Cutting a C₁₈H₁₄ hydrocarbon with three hexagons into fragments: lower bounds in the Hubbard model

The molecule is C₁₈H₁₄, with the SMILES C=Cc1cccc2c(-c3ccccc3)cccc12. Its 18 carbons, numbered in that order, have one π orbital each, and the 20 bonds are 1–2–…–14, 15–16–17–18, 3–18, 7–18, 8–15 and 9–14. The Hamiltonian is H = −t Σ hᵢⱼ + U Σ nᵢ↑nᵢ↓, where hᵢⱼ = Σσ (c†ᵢσ cⱼσ + h.c.) hops along a bond. Here t = 1 and U = 2, so energies are in units of t.

We bound E₀, the lowest energy of this finite lattice model with 18 π electrons, using interacting pieces of at most six atoms.

Bounds are rounded outwards (lower ones down, upper ones up), unless marked “about”. Gaps and percentages come from the printed numbers.

From above, the best determinant found, which breaks spin symmetry with |n↑ − n↓| up to 0.25, gives −15.532 and a matrix-product state of bond dimension 200 gives E₀ ≤ −16.754, with a hopping energy of −23.3. For a lower bound, put xᵢ = nᵢ − 1 and qᵢ = xᵢ²/2. Since Σxᵢ = 0, the on-site terms equal 2Σqᵢ. If H is cut into pieces, E₀ is at least the sum of their lowest eigenvalues, each taken over all electron numbers N and spins S (Anderson's bound).

Start with the hexagons with linking pieces. A linking piece is a bond that those rings miss, with its neighbours if that makes at most six. Each term is shared equally among those of the five pieces that contain it. Like pieces share a row.

piece | how many | N, S | energy ≥
−(h₁₂ + h₂₃) − (1/2)(h₃₄ + h₃,₁₈) + 2(q₁ + q₂) + q₃ + q₄ + (2/3)q₁₈ | 1 | 5, 1/2 | −2.6821
−(1/2)(h₃₄ + h₃,₁₈ + h₇,₁₈) − (h₄₅ + h₅₆ + h₆₇) + q₃ + q₄ + 2(q₅ + q₆) + (2/3)(q₇ + q₁₈) | 2 | 6, 0 | −4.4378
−(1/2)(h₇₈ + h₈,₁₅ + h₉,₁₀ + h₉,₁₄) − h₈₉ + (2/3)q₇ + q₈ + q₉ + q₁₀ + q₁₄ + q₁₅ | 1 | 6, 0 | −2.5293
−(1/2)(h₉,₁₀ + h₉,₁₄) − (h₁₀,₁₁ + h₁₁,₁₂ + h₁₂,₁₃ + h₁₃,₁₄) + q₉ + q₁₀ + q₁₄ + 2(q₁₁ + q₁₂ + q₁₃) | 1 | 6, 0 | −4.7226

So E₀ ≥ −2.6821 − 2×4.4378 − 2.5293 − 4.7226 = −18.8096. The pieces' ground states disagree: ⟨h₇₈⟩ is 1.08 in {7, 8, 9, 10, 14, 15} but 1.53 in {7, 8, 15, 16, 17, 18} (the symmetry-averaged trial state has 0.99), and ⟨q₁₅⟩ is 0.082 in {7, 8, 9, 10, 14, 15} but 0.196 in {7, 8, 15, 16, 17, 18} (the trial state has 0.182). Moving a little of a term to the piece where it contributes the higher energy raises the sum.

The next table tunes the shares, then adds a free-electron piece that spans the whole graph (its minimum is −Σ|one-electron levels|), and then lets overlapping pieces trade terms Sᵢ·Sⱼ, xᵢxⱼ and longer hops that cancel in the sum. A piece that lies inside a larger one is dropped.

pieces | how many | atoms in each | equal | tuned | free piece | trades | gap/hopping energy | seconds
bonds | 20 | 2 | −32.04 | −32.01 | −22.15 | −22.15 | 23% | 2.6
stars (an atom and its neighbours) | 17 | 3–4 | −20.26 | −18.86 | −18.78 | −18.71 | 8.4% | 5.9
connected triples | 27 | 3 | −22.04 | −20.76 | −19.38 | −19.32 | 11% | 10
hexagons with linking pieces | 5 | 5–6 | −18.81 | −18.35 | −17.98 | −17.77 | 4.4% | 23
connected sets of four | 43 | 4 | −22.49 | −18.59 | −18.52 | −17.86 | 4.7% | 31
bonds with all their neighbours | 19 | 4–6 | −20.52 | −18.47 | −18.38 | −17.45 | 3.0% | 48

For the bonds with all their neighbours, the three steps remove 54%, 2% and 25% of the equal shares' gap. Without the free piece, the tuned bonds do worse than simply dropping U, which gives about −24.53.

Here is a whole certificate on the hexagons with linking pieces, with the shares from the column “free piece” rounded. A piece's slack is its mean in the trial state less its bound.

piece | copies | N, S | energy ≥ | slack
−h₁₂ − 0.9h₂₃ − 0.4h₃₄ − 0.5h₃,₁₈ + 2(q₁ + q₂) + 2.1q₃ − 0.2q₄ + 0.6q₁₈ | 1 | 4, 0 or 6, 0 | −2.435 | 0.190
−0.4h₃₄ − 0.9(h₄₅ + h₅₆) − 0.6h₆₇ − 0.1h₇,₁₈ − 0.1q₃ + 2.2q₄ + 2(q₅ + q₆) + 1.5q₇ | 1 | 6, 0 | −2.343 | 0.223
−0.5h₇₈ − 0.7h₈₉ − 0.4(h₈,₁₅ + h₉,₁₀ + h₉,₁₄) + 0.5q₇ + 2.1q₈ + 1.8q₉ | 1 | tie, 5 to 7 electrons | −1.877 | 0.271
−0.1h₇,₁₈ − 0.3h₈,₁₅ − 0.9(h₁₅,₁₆ + h₁₆,₁₇) − 0.6h₁₇,₁₈ − 0.1q₈ + 2(q₁₅ + q₁₆ + q₁₇) + 1.4q₁₈ | 1 | 6, 0 | −2.285 | 0.231
−0.4(h₉,₁₀ + h₉,₁₄) − 0.9(h₁₀,₁₁ + h₁₃,₁₄) − (h₁₁,₁₂ + h₁₂,₁₃) + 0.2q₉ + 2(q₁₀ + q₁₁ + q₁₂ + q₁₃ + q₁₄) | 1 | 6, 0 | −3.997 | 0.098
−0.1(h₂₃ + h₄₅ + h₅₆ + h₁₀,₁₁ + h₁₃,₁₄ + h₁₅,₁₆ + h₁₆,₁₇) − 0.2(h₃₄ + h₉,₁₀ + h₉,₁₄) − 0.5(h₃,₁₈ + h₇₈) − 0.4(h₆₇ + h₁₇,₁₈) − 0.8h₇,₁₈ − 0.3(h₈₉ + h₈,₁₅) | 1 | free | −5.131 | 0.300

So E₀ ≥ −2.435 − 2.343 − 1.877 − 2.285 − 3.997 − 5.131 = −18.068. The slacks add up to 1.313, which is this certificate's gap up to rounding, and 23% of that lies in the free piece. The best entry in the table of all the cuts gives −17.45 ≤ E₀ ≤ −16.754.